When does a Dirac level dive? Critical couplings of the softened Coulomb field 1/(r⁴ + 0.00000016)^(1/4) in two dimensions

In the continuum in two dimensions (ħ = c = 1, unit mass), the radial Dirac equations are G′ + κG/r = (1 + E − V)F and F′ − κF/r = (1 − E + V)G. Here V = −ζf, with f = 1/(r⁴ + 0.00000016)^(1/4). For κ = −1/2, 1/2 and −3/2, bound the ζ at which the lowest level reaches the lower continuum, E = −1. Errors are relative to that ζ.

Bounds are rounded outwards (lower ones down, upper ones up). Errors come from the printed numbers.

At E = −1, eliminating F leaves the form ∫[(G′ + κG/r)²/(ζf) + (2 − ζf)G²] dr, which is positive until the level dives. Completing the square with any y(r) gives ζ ≥ inf L, where L = (2 + y′ − 2κy/r)/((1 + y²)f). Setting the form to zero for a trial G, with averages in G², gives ζ ≤ (1 + √(1 + PK))/P, with P = ⟨f⟩ and K = ⟨(G′/G + κ/r)²/f⟩. From a simple start, and with coefficients from convex optimization, each step adds the term that does best and can be rounded and proved in interval arithmetic, with near ties going to the shorter formula. A few of the others, picked by rank, are compared with it, using unrounded and uncertified optima. The tables give L at a few radii, the lower bound's error, and the time to round and prove it. Errors are measured from the middle of a validated node count's interval.

Take κ = −1/2.
1. With y = 0.9, L = (2 + 0.9/r)/(1.81f) ≥ 0.549, tightest at r ≈ 0.037.
2. Adding ln(1 + 100r) removes 85% of the error. That gain would be 97% as large with r/(0.05 + r) and 40% with r/(0.01 + r). The constant drops out. With y = 0.445 ln(1 + 100r), y′ + y/r = 0.445 ln(1 + 100r)/r + 44.5/(1 + 100r) and L ≥ 0.765, tightest at r ≈ 0.029 and 0.26.
3. Adding r e^(−100r) removes 65% of the error. That gain would be 79% as large with r/(0.0001 + r²) and under 1% with e^(−5r). With y = 0.418 ln(1 + 100r) − 23r e^(−100r), y′ + y/r = 0.418 ln(1 + 100r)/r + 41.8/(1 + 100r) + 46(50r − 1)e^(−100r) and L ≥ 0.789, tightest at r ≈ 0.076.
4. Adding √r removes 62% of the error. That gain would be 44% as large with ln(1 + 5r) and 20% with r/(0.005 + r). With y = 0.346 ln(1 + 100r) − 27r e^(−100r) + 0.569√r, y′ + y/r = 0.346 ln(1 + 100r)/r + 34.6/(1 + 100r) + 54(50r − 1)e^(−100r) + 0.8535/√r and L ≥ 0.7971, tightest at r ≈ 0.022, 0.064 and 0.28.
A node count gives 0.80207 < ζ < 0.80208.
step | L(0.006) | L(0.024) | L(0.077) | L(0.26) | L(1) | error | time
1 | 1.683 | 0.578 | 0.583 | 0.785 | 1.602 | 32% | 20 ms
2 | 1.242 | 0.772 | 0.785 | 0.766 | 0.861 | 4.6% | 50 ms
3 | 0.853 | 0.796 | 0.790 | 0.794 | 0.920 | 1.6% | 0.2 s
4 | 0.8105 | 0.7979 | 0.7982 | 0.7973 | 0.8422 | 0.62% | 0.2 s
G = √r e^(−7.9r) has P ≈ 13.2158 and K = ⟨7.9²/f⟩ ≈ 7.93407, so ζ ≤ 0.855 (6.6%). G = √r e^(−4.3√r) has P ≈ 9.61677 and K = ⟨(2.15/√r)²/f⟩ ≈ 4.88313, so ζ ≤ 0.825 (2.9%).

Take κ = 1/2.
1. With y = −0.9, L = (2 + 0.9/r)/(1.81f) ≥ 0.549, tightest at r ≈ 0.037.
2. Adding 1/√r removes 77% of the error. That gain would be 91% as large with 1/r. With y = 0.5 − 0.3/√r, y′ − y/r = −0.5/r + 0.45/r^(3/2) and L ≥ 0.88, tightest at r ≈ 0.024 and 0.20.
3. Adding r/(0.02 + r) removes 72% of the error. That gain would be 88% as large with r/(0.0004 + r²). With y = 10 − 1.08/√r − 8.44r/(0.02 + r), y′ − y/r = −10/r + 1.62/r^(3/2) + 8.44r/(0.02 + r)² and L ≥ 0.953, tightest at r ≈ 0.031 and 0.38.
A node count gives 0.9815 < ζ < 0.9816.
step | L(0.005) | L(0.02) | L(0.056) | L(0.19) | L(0.9) | error | time
1 | 2.013 | 0.618 | 0.561 | 0.707 | 1.492 | 44% | 20 ms
2 | 1.567 | 0.892 | 0.956 | 0.881 | 1.716 | 10% | 90 ms
3 | 1.073 | 0.964 | 0.959 | 0.993 | 1.160 | 2.9% | 0.2 s
G = r^(3/2) e^(−16r) has P ≈ 10.4923 and K = ⟨(2/r − 16)²/f⟩ ≈ 11.5179, so ζ ≤ 1.148 (17%). G = r² e^(−13r^(1/3)) has P ≈ 7.81135 and K = ⟨(2.5/r − 13/(3r^(2/3)))²/f⟩ ≈ 5.82573, so ζ ≤ 1.002 (2.1%).

Take κ = −3/2.
1. With y = 1, L = (2 + 3/r)/(2f) ≥ 1.55, tightest at r ≈ 0.047.
2. Adding 1/(0.05 + r) removes 80% of the error. That gain would be 96% as large with ln(1 + 100r). With y = 1.5 − 0.068/(0.05 + r), y′ + 3y/r = 4.5/r − 1.36(3 + 40r)/(r(1 + 20r)²) and L ≥ 1.711, tightest at r ≈ 0.029 and 0.20.
3. Adding r/(0.04 + r²) removes 48% of the error. That gain would be 99% as large with r e^(−5r). With y = 1.9 − 0.095/(0.05 + r) − 0.114r/(0.04 + r²), y′ + 3y/r = 5.7/r − 1.9(3 + 40r)/(r(1 + 20r)²) − 5.7(2 + 25r²)/(1 + 25r²)² and L ≥ 1.73, tightest at r ≈ 0.027 and 0.12.
A node count gives 1.75054 < ζ < 1.75055.
step | L(0.01) | L(0.036) | L(0.084) | L(0.21) | L(0.7) | error | time
1 | 3.07 | 1.57 | 1.59 | 1.71 | 2.20 | 11% | 20 ms
2 | 2.343 | 1.723 | 1.746 | 1.716 | 1.913 | 2.3% | 80 ms
3 | 2.100 | 1.743 | 1.739 | 1.748 | 1.793 | 1.2% | 0.2 s
G = r^(3/2) e^(−21r) has P ≈ 13.5799 and K = ⟨21²/f⟩ ≈ 42.1184, so ζ ≤ 1.837 (4.9%). G = r² e^(−14r^(1/3)) has P ≈ 9.61068 and K = ⟨(0.5/r − 14/(3r^(2/3)))²/f⟩ ≈ 26.2434, so ζ ≤ 1.7598 (0.53%).

The local and trial bounds alone prove that κ = −1/2 dives before κ = 1/2, and prove that κ = 1/2 dives before κ = −3/2.